Six quantum particles joined as a network of 10 bonds: bounds from springs

Six distinguishable particles of mass 1 move in the three-dimensional continuum at zero total momentum. They are bonded along 12, 13, 16, 23, 24, 26, 34, 35, 45, 56, and H = Σpᵢ²/2mᵢ + Σ_bonds v(r), with ħ = 1. Bound the ground-state energy E for v = ln r and v = r⁶.

Bounds are rounded outwards (lower ones down, upper ones up), and the constants in their formulas in the safe direction. Percentages come from the printed numbers.

If the kinetic energy is at least Σap², with each p conjugate to its bond, then E is at least the sum of the lowest levels e(a) of ap² + v. The naive split divides each particle's 1/2m equally among its bonds. Any springs kr²/2 on the bonds give a split that wastes nothing: if their ground state has ⟨r²⟩ = (3/2)D on a bond, then a = kD²/2 and p = Σₗ⟨rₗ·r⟩pₗ/⟨r²⟩ (optimized Hall–Post). In the tables D, a and e are rounded down in turn, and sums count each bond of a row. For k = 1 the normal modes' z = ω² solve (z − 3)(z − 4)(z − 5)(z² − 8z + 13) = 0, and are 2.27, 3, 4, 5, 5.73, so Σω = ΣD ≈ 9.87.
bonds | naive a | D | a
12, 34 | 1/6 + 1/8 = 7/24 | 0.96083 | 0.46159
13, 24 | 1/6 + 1/8 = 7/24 | 0.98806 | 0.48813
16, 45 | 1/6 + 1/6 = 1/3 | 1.02287 | 0.52313
23 | 1/8 + 1/8 = 1/4 | 0.91224 | 0.41609
26, 35 | 1/8 + 1/6 = 7/24 | 0.97899 | 0.47921
56 | 1/6 + 1/6 = 1/3 | 1.05446 | 0.55594

For v = ln r, scaling gives e(a) ≥ 1.04433 + (ln a)/2. The best springs obey k ∝ 1/D, solved by iteration (0.05 s) and rounded.
bond | naive e | e at k = 1 | tuned k | D | a | e
12 (×2) | 0.4282 | 0.65779 | 0.94 | 0.99907 | 0.46912 | 0.66588
13 (×2) | 0.4282 | 0.68574 | 0.91 | 1.03136 | 0.48398 | 0.68147
16 (×2) | 0.4950 | 0.72036 | 0.86 | 1.09071 | 0.51154 | 0.70916
23 | 0.3511 | 0.60590 | 1 | 0.93524 | 0.43733 | 0.63079
26 (×2) | 0.4282 | 0.67652 | 0.91 | 1.03213 | 0.48470 | 0.68221
56 | 0.4950 | 0.75078 | 0.82 | 1.14223 | 0.53492 | 0.73151
Summing over bonds gives E ≥ 4.4053 (naive), 6.83750 (k = 1) and 6.83974 (tuned k). Parabolas α + 0.505 kr²/2 that touch v lie above it, so envelope theory gives Σα + (3/2)Σω ≤ −1.0834 + 14.0727 × √0.505, and E ≤ 8.9172. A Gaussian with variances sD has ⟨H⟩ ≤ 3.5182/s + 5 ln s + 3.8297, so E ≤ 7.0723 at s = 0.704. Write it as exp(−ρ²/4s). Any function of this hyperradius ρ sees at most −0.93819∇² + 10 ln ρ − 9.3698 in 15 dimensions, the operator that reproduces those terms, so E ≤ 7.0174. A sum of 50 Gaussians reaches 6.9460 (12 s).
Thus 6.83974 ≤ E ≤ 6.9460. Relative to ⟨T⟩ = 5, the three splits fall short by 51%, 2.2% and 2.1%, and the envelope misses by 39%. Tuning the springs closes 2% of the gap left at k = 1.

For v = r⁶, scaling gives e(a) ≥ 4.33859 a^(3/4). The best springs obey k ∝ D², solved by iteration (0.06 s) and rounded.
bond | naive e | e at k = 1 | tuned k | D | a | e
12 (×2) | 1.721 | 2.4296 | 0.89 | 1.01059 | 0.45447 | 2.4014
13 (×2) | 1.721 | 2.5336 | 0.93 | 1.03301 | 0.49620 | 2.5650
16 (×2) | 1.903 | 2.6687 | 0.96 | 1.05323 | 0.53246 | 2.7043
23 | 1.533 | 2.2477 | 0.83 | 0.97301 | 0.39290 | 2.1530
26 (×2) | 1.721 | 2.4988 | 0.91 | 1.01997 | 0.47335 | 2.4759
56 | 1.903 | 2.7933 | 1 | 1.07129 | 0.57383 | 2.8604
Summing over bonds gives E ≥ 17.568 (naive), 25.3024 (k = 1) and 25.3066 (tuned k). Parabolas α + 3.94 kr²/2 that touch v lie below it, so envelope theory gives Σα + (3/2)Σω ≥ −9.415 + 14.216 × √3.94, and E ≥ 18.802. A Gaussian with variances sD has ⟨H⟩ ≤ 3.5542/s + 1142.3 s³, so E ≤ 26.408 at s = 0.179. Functions of its hyperradius see at most −0.94779∇² + 0.23577 ρ⁶ in 15 dimensions, so E ≤ 26.036. A sum of 50 Gaussians reaches 25.713 (2.3 s).
Thus 25.3066 ≤ E ≤ 25.713. Relative to the best upper bound, the three splits fall short by 32%, 1.6% and 1.6%, and the envelope misses by 27%. Tuning the springs closes 1% of the gap left at k = 1.